A sum of squares for a multi-spin Ising model in a transverse field on an infinite chain

Each site has a spin ½ with Pauli matrices X, Y, Z, and a string is a product of these. H is the sum of h over all shifts of the site numbers. Enclose the ground-state energy per site, e₀, for
  (a) h = −2Z₁Z₂Z₃ − 5X₁
  (b) h = −3Z₁Z₂Z₃ − 4X₁
  (c) h = Z₁Z₂Z₃ − 4X₁

Bounds are rounded outwards (lower ones down, upper ones up). Unless stated otherwise, percentages come from the rounded numbers as printed.

(a) Giving each term its own lowest eigenvalue, e₀ ≥ −7. The aim is to write the energy as a constant plus squares A†A, whose means cannot be negative. H is unchanged by shifts. Average the ground state over them, and write ≃ between operators that then have equal means. In A†A, two strings with real coefficients leave a cross term only if they commute, and a relative factor i reverses that. Take
  A₁ = 9 − 4Z₁Z₂Z₃ − 9X₃ + 2iZ₁Y₂Z₃ − 2iZ₂Z₃Y₄
    A₁†A₁ = 186 − 72Z₁Z₂Z₃ − 162X₃ − 16X₂ − 36Z₁Y₂Y₃ + 36Z₂Y₃Y₄ ≃ 186 − 72Z₁Z₂Z₃ − 178X₁
Let W = A₁†A₁, and compare it with the energy term by term:
operator | coefficient in W | in 36h
Z₁Z₂Z₃ | −72 | −72
X₁ | −178 | −180
1 | 186 | 0
So 36h ≃ W − 186 − 2X₁. As ⟨W⟩ ≥ 0 and no string's mean exceeds 1 in size, e₀ ≥ (−186 − 2)/36 = −47/9 ≥ −5.2223.

For an upper bound, take the state with X₁ = X₂ = 1, repeated every two sites. Only products of the fixed strings have nonzero means, so ⟨Z₁Z₂Z₃⟩ = ⟨Z₂Z₃Z₄⟩ = 0. The terms of h and of its shift by 1 give e₀ ≤ [−5 − 5]/2 = −5.

Hence −5.2223 ≤ e₀ ≤ −5, a gap of 4.4% of the trial energy's depth below the spectrum's mean (at 0). A ring of 12 sites gives −5.136 (uncertified).

(b) Term by term, e₀ ≥ −7. Average as before. Take
  A₁ = 1 − 3Z₁Z₂Z₃ + iZ₁Y₂Z₃ + 2iZ₁Z₂Y₃ − iZ₂Y₃Z₄ + iZ₂Z₃Y₄ + Z₁Z₄
    A₁†A₁ = 18 − 6Z₁Z₂Z₃ − 2Z₁Z₄ − 6X₂ − 12X₃ + 6Z₁X₃Z₄ − 6Z₂Z₃Z₄ + 4X₂X₃ − 2Z₁X₂X₃Z₄ − 2X₃X₄ + 2Z₁Z₂Z₃X₄ ≃ 18 − 12Z₁Z₂Z₃ − 2Z₁Z₄ − 18X₁ + 6Z₁X₃Z₄ + 2X₁X₂ − 2Z₁X₂X₃Z₄ + 2Z₁Z₂Z₃X₄
  A₂ = 1 − 2Z₁Z₂Z₃ − X₃ + iZ₁Y₂Z₃ + iZ₂Y₃Z₄ − iZ₂Z₃Y₄ + Z₁Z₄
    A₂†A₂ = 10 − 4Z₁Z₂Z₃ − 2X₃ + 2Z₁Z₄ − 4X₂ − 6Z₁X₃Z₄ − 2Z₂Z₃Z₄ − 2Z₁Y₂Y₃ + 2Z₂Y₃Y₄ + 2Z₁X₂X₃Z₄ − 2X₃X₄ − 2Z₁Z₂Z₃X₄ ≃ 10 − 6Z₁Z₂Z₃ − 6X₁ + 2Z₁Z₄ − 6Z₁X₃Z₄ + 2Z₁X₂X₃Z₄ − 2X₁X₂ − 2Z₁Z₂Z₃X₄
Let W = A₁†A₁ + A₂†A₂:
operator | in W | in 6h
Z₁Z₂Z₃ | −12 − 6 = −18 | −18
X₁ | −18 − 6 = −24 | −24
Z₁Z₄ | −2 + 2 = 0 | 0
Z₁X₃Z₄ | 6 − 6 = 0 | 0
X₁X₂ | 2 − 2 = 0 | 0
Z₁X₂X₃Z₄ | −2 + 2 = 0 | 0
Z₁Z₂Z₃X₄ | 2 − 2 = 0 | 0
1 | 18 + 10 = 28 | 0
So 6h ≃ W − 28. As ⟨W⟩ ≥ 0, e₀ ≥ −14/3 ≥ −4.6667.

For an upper bound, start from the state with X₁ = X₂ = 1, repeated every two sites. With c = cos θ and s = sin θ, U = exp(iθG/2) has U†PU = cP + i·sPG if P anticommutes with G. Apply U, with all its repeats, in turn for
  G = Z₁Y₂Z₃, c₁ = 24/25, s₁ = 7/25
  G = Z₂Y₃Z₄, c₂ = 40/41, s₂ = 9/41
Only products of the fixed strings have nonzero means in the starting state, so ⟨Z₁Z₂Z₃⟩ = s₁c₂² = 448/1681, ⟨X₁⟩ = c₁²c₂ = 4608/5125, ⟨Z₂Z₃Z₄⟩ = c₁²s₂ = 5184/25625, ⟨X₂⟩ = c₁c₂² = 1536/1681. The terms of h and of its shift by 1 give e₀ ≤ [−3·(448/1681) − 4·(4608/5125) − 3·(5184/25625) − 4·(1536/1681)]/2 ≤ −4.3289.

Hence −4.6667 ≤ e₀ ≤ −4.3289, a gap of 7.8% of the trial energy's depth below the spectrum's mean (at 0). A ring of 12 sites gives −4.407. Of the unrounded lower bound's slack in that ring, in shares rounded to add up, the squares in turn hold 49%, 51%.

(c) Term by term, e₀ ≥ −5. Average as before. Take
  A₁ = 6 + 2Z₂Z₃Z₄ − 6X₂ + iY₁Z₂Z₃ − iZ₂Y₃Z₄
    A₁†A₁ = 78 + 24Z₂Z₃Z₄ − 72X₂ − 4X₃ − 12Y₁Y₂Z₃ + 12Y₂Y₃Z₄ ≃ 78 + 24Z₁Z₂Z₃ − 76X₁
Let W = A₁†A₁:
operator | in W | in 24h
Z₁Z₂Z₃ | 24 | 24
X₁ | −76 | −96
1 | 78 | 0
So 24h ≃ W − 78 − 20X₁. Thus e₀ ≥ (−78 − 20)/24 = −49/12 ≥ −4.0834.

For an upper bound, take the state with X₁ = X₂ = 1, repeated every two sites. Then ⟨Z₁Z₂Z₃⟩ = ⟨Z₂Z₃Z₄⟩ = 0. The terms of h and of its shift by 1 give e₀ ≤ [−4 − 4]/2 = −4.

Hence −4.0834 ≤ e₀ ≤ −4, a gap of 2.1% of the trial energy's depth below the spectrum's mean (at 0). A ring of 12 sites gives −4.042.